The form factor and kinetic energy of an exciton in Haken's polaron potential, for l = 2

One particle moves in the 3D continuum with H = −½∇² + V, where V = −1/r − exp(−r/4)/(6r) − exp(−r/2)/(6r). Its lowest state with angular momentum l = 2 is ψ, with energy E₀. Enclose the form factor F = ⟨sin(qr)/(qr)⟩ at q = 1/8 and the kinetic energy ⟨T⟩, using trial functions that are r² exp(−κr) times a polynomial of n terms. Bounds are rounded outwards. Widths are taken from the printed bounds; other table entries, intermediate steps and diagnostics use unrounded values.

The bound τ is rounded up, except where it multiplies another number. The table's energies E and the margin after “within” are rounded up too.

The exponentials are at most 1, so V ≥ −4/(3r), and the second l = 2 level is at least that Coulomb problem's, β = −1/18.

Take the radial trial function φ = g = r² exp(−3r/8). Averages over the density g²r² are [rᵏ exp(−μr)] = (243/1310720)(k + 6)!/(3/4 + μ)^(k + 7). Hφ = hg, with h = 1/(8r) − 9/128 − exp(−r/4)/(6r) − exp(−r/2)/(6r). So E = [h] = 1/64 − 9/128 − 243/65536 − 243/250000 ≈ −0.059367, and [h²] ≈ 0.00353210, which before rounding leaves the variance σ² ≈ 7.6114×10⁻⁶. By Temple and Eckart, φ's angle to ψ has tan θ ≤ τ = σ/(β − E) = 0.0027589/0.0038118 ≈ 0.7238.

Expanding ⟨ψ|A|φ⟩ about either state shows that their means differ by at most τ(Δ + Δ_ψ), where Δ and Δ_ψ are the standard deviations of A in φ and ψ. For A = sin(r/8)/(r/8), φ has ⟨A⟩ ≈ 0.7705 and ⟨A²⟩ = 77187/125000, so Δ = 0.1543. The gap limits ψ's spread: Aψ's excited part has the energy ½⟨A′²⟩, so Δ_ψ² ≤ ⟨A′²⟩/(2(β − E)) ≤ 0.7159², as |A′| ≤ 1/16. So ⟨A⟩ ≤ 0.7705 + 0.7238×(0.1543 + 0.7159) ≈ 1.401, and likewise ⟨A⟩ ≥ 0.140. Trivially, also ⟨A⟩ ≤ 1.

Take A = T. For l = 2, the kinetic energy T obeys T/2 − 4/(3r) ≥ −16/81, so T ≤ 2(H + 16/81). The error δ = φ − ψ cos θ has ‖δ‖² ≤ τ²/(1 + τ²) = 0.344 and, by Temple, ⟨δ|H − E₀|δ⟩ = E − E₀ ≤ σ²/(β − E) = 0.00200. So ⟨δ|T|δ⟩ ≤ 2(0.00200 + 0.344×0.1382) ≈ 0.099. In φ, ⟨A⟩ = 9/128 ≈ 0.07031, and since √⟨A⟩ is a norm, cos θ √⟨A⟩ in ψ is within 0.315 of 0.2652. That gives [0.000, 0.513].

Each row takes the round κ with the least τ, in a range set by a numerical estimate of ⟨r⟩, with round coefficients up to n = 2 and Ritz vectors beyond, all evaluated in exact rationals. The times leave out the search:
n | κ | ms | E | σ | τ | F in φ | in ψ | ⟨T⟩ in φ | in ψ
1 | 3/8 | 0.7 | −0.0593673 | 0.00276 | 0.724 | 0.7705 | [0.14, 1.00] | 0.07031 | [0.000, 0.513]
2 | no smaller τ found | – | – | – | – | – | – | – | –
3 | 2/5 | 3 | −0.0594454 | 0.000899 | 0.232 | 0.7554 | [0.552, 0.958] | 0.06694 | [0.019, 0.152]
4 | 2/5 | 4 | −0.0594460 | 0.000651 | 0.168 | 0.7557 | [0.609, 0.903] | 0.06698 | [0.029, 0.124]
6 | 2/5 | 9 | −0.0594467 | 0.000174 | 0.0447 | 0.7557 | [0.716, 0.795] | 0.06698 | [0.0552, 0.0801]
8 | 1/2 | 12 | −0.0594467 | 2.03×10⁻⁵ | 0.00523 | 0.7557 | [0.7511, 0.7603] | 0.06698 | [0.0655, 0.0685]
12 | 1/2 | 31 | −0.0594467 | 5.60×10⁻⁷ | 0.000144 | 0.75571 | [0.75558, 0.75584] | 0.066983 | [0.066943, 0.067023]

The last intervals are 0.034% and 0.12% of their middles wide. Finite differences (uncertified) give F = 0.7557 and ⟨T⟩ = 0.06698, and the rest of the spectrum from −0.0327, so β keeps 15% of the gap. The worked φ's true tan θ is 0.048, against 0.73. For F, the true Δ_ψ is 0.167, against the last row's bound of 0.709.